Relaxation rate of a facilitated spin chain with a softened constraint

In equilibrium the sites of an infinite chain independently hold 0 or 1, with probabilities 1/4 and 3/4. Site i is redrawn at rate 1 if at least one of the sets {i − 1, i + 1}, {i − 1, i + 2}, {i − 1, i + 3} and {i + 1, i + 2} holds only 1's, and at rate 1/20 otherwise. Bound the generator's gap Δ.

All bounds are rounded outwards (lower ones down, upper ones up). The percentage width comes from the printed bounds, as does the percentage after “at least”, which is rounded down.

Minus the generator is H = Σhᵢ, where hᵢ = g(1 − average over site i), and the rate g depends on the context, which is written with a dot for that site. Comparison with independent sites gives Δ ≥ 1/20.

On 2 free sites (in parentheses) between fixed ones, the nonzero blocks of H are
0(00,01,10,11)000: [[6,−3,−3,0], [−1,4,0,−3], [−1,0,4,−3], [0,−1,−1,2]]/80, eigenvalues 0, 1/20 (×2), 1/10
0(00,01,10,11)001 (and 3 more with this spectrum): [[6,−3,−3,0], [−1,4,0,−3], [−1,0,61,−60], [0,−1,−20,21]]/80, characteristic polynomial x(20x − 1)(1600x² − 1760x + 141), eigenvalues 0, 1/20, (22 − 7√7)/40, (22 + 7√7)/40
0(00,01,10,11)100 (and 2 more with this spectrum): [[6,−3,−3,0], [−1,61,0,−60], [−1,0,61,−60], [0,−20,−20,40]]/80, characteristic polynomial x(80x − 61)(80x² − 107x + 8), eigenvalues 0, 0.0795, 61/80, 1.26
0(00,01,10,11)110 (and 5 more with this spectrum): [[63,−60,−3,0], [−20,80,0,−60], [−1,0,61,−60], [0,−20,−20,40]]/80, characteristic polynomial x(x − 1)(80x² − 164x + 65), eigenvalues 0, (41 − √381)/40, 1, (41 + √381)/40
1(00,01,10,11)110 (and 1 more with this spectrum): [[6,−3,−3,0], [−1,4,0,−3], [−1,0,4,−3], [0,−1,−1,2]]/4, eigenvalues 0, 1 (×2), 2

On 3 free sites, the slowest blocks of H are
0(000,001,010,011,100,101,110,111)000: [[9,−3,−3,0,−3,0,0,0], [−1,7,0,−3,0,−3,0,0], [−1,0,7,−3,0,0,−3,0], [0,−1,−1,62,0,0,0,−60], [−1,0,0,0,7,−3,−3,0], [0,−1,0,0,−1,62,0,−60], [0,0,−1,0,−1,0,5,−3], [0,0,0,−20,0,−20,−1,41]]/80, eigenvalues 0, 1/20, 0.0735, 0.0868, 1/10, …
0(000,001,010,011,100,101,110,111)001: [[9,−3,−3,0,−3,0,0,0], [−1,7,0,−3,0,−3,0,0], [−1,0,64,−60,0,0,−3,0], [0,−1,−20,81,0,0,0,−60], [−1,0,0,0,7,−3,−3,0], [0,−1,0,0,−1,62,0,−60], [0,0,−1,0,−1,0,62,−60], [0,0,0,−20,0,−20,−20,60]]/80, eigenvalues 0, 0.0741, 0.0868, 0.133, 0.524, …
1(000,001,010,011,100,101,110,111)000: [[9,−3,−3,0,−3,0,0,0], [−1,64,0,−3,0,−60,0,0], [−1,0,64,−3,0,0,−60,0], [0,−1,−1,62,0,0,0,−60], [−1,0,0,0,7,−3,−3,0], [0,−20,0,0,−1,81,0,−60], [0,0,−20,0,−1,0,24,−3], [0,0,0,−20,0,−20,−1,41]]/80, eigenvalues 0, 1/20, 0.0866, 0.124, 0.550, …

Upper bounds. A test function Σₓe^(ikx)uₓ gives Δ ≤ f/S, its Dirichlet form over its variance, per site. Below, [w] is 1 where the string w occurs and 0 elsewhere. For u = [0000] at k = 0, f sums probability × rate × |change|² over one direction of each move that contributes: 000(1→0)000 3/16384 × 1/80 × 16; 000(1→0)001 9/16384 × 1/80 × 9; 000(1→0)01 9/4096 × 1/80 × 4; 000(1→0)10 9/4096 × 1/80 × 1; 000(1→0)11 27/4096 × 1/4 × 1; 100(1→0)000 9/16384 × 1/80 × 9; 100(1→0)001 27/16384 × 1/80 × 4; 100(1→0)01 27/4096 × 1/80 × 1; 10(1→0)000 9/4096 × 1/80 × 4; 10(1→0)001 27/4096 × 1/80 × 1; 1(1→0)000 9/1024 × 1/80 × 1. S is the Fourier sum of the covariances at all distances, and both come from unrounded values. The best few distinct bounds from each length of string, with k the best multiple of π/2 or π/3 for each u:
u | mean | covariance at distance 0, 1, … | k | S | f | Δ ≤
[0] | 1/4 | 3/16 | 0 | 3/16 | 0.1659 | 0.885
[00] | 1/16 | 15/256, 3/256 | 0 | 21/256 | 0.0622 | 0.759
[01] | 3/16 | 39/256, −9/256 | π | 57/256 | 273/1280 | 91/95
[000] | 1/64 | 63/4096, 15/4096, 3/4096 | 0 | 99/4096 | 153/10240 | 34/55
[101] | 9/64 | 495/4096, −81/4096, 27/4096 | π | 711/4096 | 0.1535 | 0.885
[0000] | 1/256 | 255/65536, 63/65536, 15/65536, 3/65536 | 0 | 417/65536 | 0.002412 | 0.380
[00000] | 1/1024 | 0.000976, 0.000243, 0.0000601, 0.0000143, … | 0 | 0.001616 | 0.0006640 | 0.411
[000000] | 1/4096 | 0.000244, 0.0000610, 0.0000152, 3.76×10⁻⁶, … | 0 | 0.0004061 | 0.0001813 | 0.447
Optimizing u on 2, 3, 7, 9 sites (2, 4, 64, 256 parameters, 0.6 s) gives Δ ≤ 0.734, 0.559, 0.304, 0.302 at k = 0.

Lower bounds. Let εₘ be the least nonzero level of m consecutive terms with the worst fixed boundary. Terms more than 3 apart commute, so their products are ≥ 0, and ‖h‖ ≤ 1. Squaring the block and adding its translates, as Knabe did, then gives Δ ≥ (mεₘ − 3²)/(m − 3), which no length below makes positive. More flexibly, a semidefinite program makes Σᵢⱼhᵢhⱼ/(m − |i − j|) − γΣhᵢ/m + Y⊗1 − 1⊗Y ≥ 0 on the block, where Y acts on the excited states of m − 1 terms, within each class of strings that they connect. Over all translates Y cancels and only distant products are missing, so H² ≥ γH and Δ ≥ γ.
m | largest matrix | εₘ ≥ | that boundary | unknowns in Y | γ | seconds
4 | 16 | 1/20 | 0…000 | 448 | 0.177 | 0.2
5 | 32 | 1/20 | 0…000 | 1920 | 0.226 | 2
6 | 64 | 1/20 | 0…000 | 7936 | 0.279 | 105
7 | 128 | 0.049999 | 0…000 | – | not run | 0.2
8 | 256 | 0.049999 | 0…000 | – | not run | 0.8

What mattered at m = 5. Each version of that inequality is limited by a worst block state (uncertified), whose products at distance 0, 1, … add up to about the best γ, in units of its energy. With Y = 0 it has ≈0, ≈0, ≈0, ≈0, 100% of its energy on successive terms (averaged over degenerate states), whereas Y forces equal shares.
version | % of its energy in the leading contexts | products by distance | γ
Y = 0 | 1·000: 75, 0·000: 25 | 0.0500, ≈0, ≈0, ≈0, ≈0 | 0.0499
no products beyond distance 3 | 0·000: 39, 0·001: 15, 0·010: 14, 1·000: 14, the rest: 18 | 0.092, 0.014, 0.033, 0.042 | 0.180
full | 0·000: 39, 0·001: 14, 1·000: 14, 0·010: 13, the rest: 20 | 0.111, 0.006, 0.027, 0.039, 0.043 | 0.226

So 0.279 ≤ Δ ≤ 0.302, a width of 7.6% of the upper bound. The level ε₈ ≤ 0.050001, with ≈0, ≈0, ≈0, ≈0, ≈0, ≈0, ≈0, 100% of its energy on successive terms (averaged over its degenerate states), lies at least 82% below Δ: the ends put it inside the bulk gap.